A lower bound from overlapping impurity models for fulminene in the Hubbard model

The molecule is C₂₆H₁₆, with the SMILES c1ccc2c(c1)ccc1c2ccc2c3ccc4ccccc4c3ccc12. Its 26 carbons, numbered in that order, have one π orbital each, and the 31 bonds are 1–2–3–4–5–6, 7–8–…–26, 1–6, 4–10, 5–7, 9–26, 13–26, 14–23 and 17–22. The Hamiltonian is H = −t Σ hᵢⱼ + U Σ nᵢ↑nᵢ↓, where hᵢⱼ = Σσ (c†ᵢσ cⱼσ + h.c.) hops along a bond. Here t = 1 and U = 3, so energies are in units of t.

We bound E₀, the lowest energy of this finite lattice model with 26 π electrons, by writing H as small impurity models plus free electrons.

Bounds are rounded outwards (lower ones down, upper ones up). Gaps and their percentages come from the printed numbers.

The Hückel levels are ±2.557, ±2.378, ±2.099, ±1.754, ±1.574, ±1.478, ±1.352, ±1.271, ±1 (twice), ±0.715, ±0.695 and ±0.471, so 26 free electrons close a shell below a gap of 0.942. The best determinant found, which breaks spin symmetry with |n↑ − n↓| up to 0.60, gives −18.002 and a matrix-product state of bond dimension 320 gives E₀ ≤ −20.918. The difference, 2.916, serves as the correlation energy.

Let P be the spin-summed density matrix of free electrons at a temperature τ. For τ = 0.7, the best of seven tried for single atoms, the chemical potential is 0.00 and the occupations, each rounded from its full value, are 1.95, 1.94, 1.91, 1.85, 1.81, 1.78, 1.75, 1.72, 1.61 (×2), 1.47, 1.46, 1.32, 0.68, 0.54, 0.53, 0.39 (×2), 0.28, 0.25, 0.22, 0.19, 0.15, 0.09, 0.06 and 0.05. In P, atom i is tied to just one other orbital, its bath fᵢ ∝ Σ Pᵢⱼcⱼ over j ≠ i. Since 3n↑n↓ = 1.5(n − 1)² + 1.5(n − 1), we take from H, for each atom, the two-orbital piece 1.5(nᵢ − 1)² − vΣσ(c†ᵢσfᵢσ + h.c.), with fᵢ normalized. What remains has no interaction, and the lowest energies of all the parts add up to a lower bound, although the fᵢ overlap. A piece's lowest energy is 0.75 − √(0.5625 + 4v²). Below, fᵢ is row i of 100P, rounded and without its smallest entries, for the first of the equivalent atoms; v is tuned; and the slack is the piece's mean in the symmetry-averaged trial state less its bound.

atoms | fᵢ ∝ | v | energy ≥ | slack
1, 19 | 51c₆ + 50c₂ − 10c₄ − 5c₇ | 0.57 | −0.6146 | 0.077
2, 20 | 51c₃ + 50c₁ − 10c₅ − 4c₁₀ | 0.56 | −0.5980 | 0.080
3, 21 | 51c₂ + 47c₄ − 10c₆ − 5c₁₁ − 4c₉ − 3c₇ | 0.54 | −0.5649 | 0.086
4, 22 | 47c₃ + 43c₅ + 42c₁₀ − 10c₁ − 9c₈ − 4c₁₂ | 0.59 | −0.6482 | 0.105
5, 17 | 46c₆ + 46c₇ + 43c₄ − 10c₂ − 8c₉ − 4c₁₁ | 0.69 | −0.8207 | 0.100
6, 18 | 51c₁ + 46c₅ − 10c₃ − 5c₈ − 3c₁₀ | 0.51 | −0.5161 | 0.089
7, 16 | 51c₈ + 46c₅ − 9c₁₀ − 5c₁ − 4c₂₆ − 3c₃ | 0.49 | −0.4841 | 0.097
8, 15 | 51c₇ + 46c₉ − 9c₄ − 5c₆ − 5c₂₅ − 4c₁₃ − 3c₁₁ | 0.55 | −0.5814 | 0.087
9, 14 | 46c₈ + 43c₁₀ + 42c₂₆ − 9c₁₂ − 8c₅ − 4c₃ − 4c₂₄ | 0.58 | −0.6314 | 0.116
10, 23 | 46c₁₁ + 43c₉ + 42c₄ − 9c₇ − 8c₁₃ − 4c₂ − 4c₂₅ − 3c₆ | 0.62 | −0.6992 | 0.115
11, 24 | 51c₁₂ + 46c₁₀ − 9c₂₆ − 5c₃ − 4c₅ − 4c₁₄ − 3c₈ | 0.52 | −0.5323 | 0.092
12, 25 | 51c₁₁ + 46c₁₃ − 9c₉ − 5c₁₅ − 4c₄ − 4c₂₃ − 3c₂₅ | 0.53 | −0.5485 | 0.092
13, 26 | 46c₁₂ + 43c₂₆ + 42c₁₄ − 9c₂₄ − 8c₁₀ − 4c₈ − 4c₁₆ | 0.59 | −0.6482 | 0.114

The 26 pieces add up to at least −15.7752. H's one-body matrix less theirs has eigenvalues e = ±1.112, ±0.916, ±0.669, ±0.416, ±0.333, ±0.257, ±0.213, ±0.161, ±0.081, ±0.063, ±0.017, ±0.003 and ±0.0004, and the remainder is Σ e(n − 1) over those orbitals. With 26 electrons Σ e(n − 1) is at least −8.483, so E₀ ≥ −8.483 − 15.7752 = −24.2582. The 26 pieces' slacks add up to 2.500, which is 75% of the 3.3402 between this and the upper bound. The pieces take so much hopping that the gap at the Fermi level shrinks from 0.942 to almost nothing in the remainder.

With P unrounded, τ sets how far the baths reach. A piece can also be a bond with its baths (orthogonalized to it and each other), any one-body terms and tuned shares of U. Each bound is found and verified in about 0.2 s for atoms and 1.2 s for bonds, and gaps are shares of the correlation energy.

τ | neighbours' share of Σ Pᵢⱼ², i ≠ j | E₀ ≥ from 26 atoms | gap | E₀ ≥ from 31 bonds | gap
0.1 | 85% | −26.376 | 187% | −24.132 | 110%
0.2 | 87% | −25.925 | 172% | −23.730 | 96%
0.3 | 90% | −25.306 | 150% | −23.175 | 77%
0.5 | 95% | −24.475 | 122% | −22.495 | 54%
0.7 | 97% | −24.195 | 112% | −22.224 | 45%
1 | 99% | −24.209 | 113% | −22.126 | 41%
2 | 99.9% | −24.624 | 127% | −22.598 | 58%

Without baths, the bounds and gaps are −36.692 (541%) for atoms, −32.025 (381%) for bonds, −26.833 (203%) for triples and −23.621 (93%) for connected sets of four. At best, −22.126 ≤ E₀ ≤ −20.918. At other U, the best of those temperatures give:

U | best determinant | E₀ ≤ | τ | E₀ ≥ from atoms | gap | τ | E₀ ≥ from bonds | gap
0.5 | −33.441 | −33.543 | 0.2 | −33.783 | 235% | 0.1 | −33.635 | 90%
1 | −30.191 | −30.598 | 0.3 | −31.373 | 190% | 0.3 | −30.913 | 77%
2 | −23.691 | −25.330 | 0.5 | −27.419 | 127% | 0.7 | −26.139 | 49%
4 | −14.261 | −17.377 | 1 | −21.431 | 130% | 1 | −18.866 | 48%
8 | −7.577 | −9.735 | 2 | −13.957 | 196% | 2 | −11.145 | 65%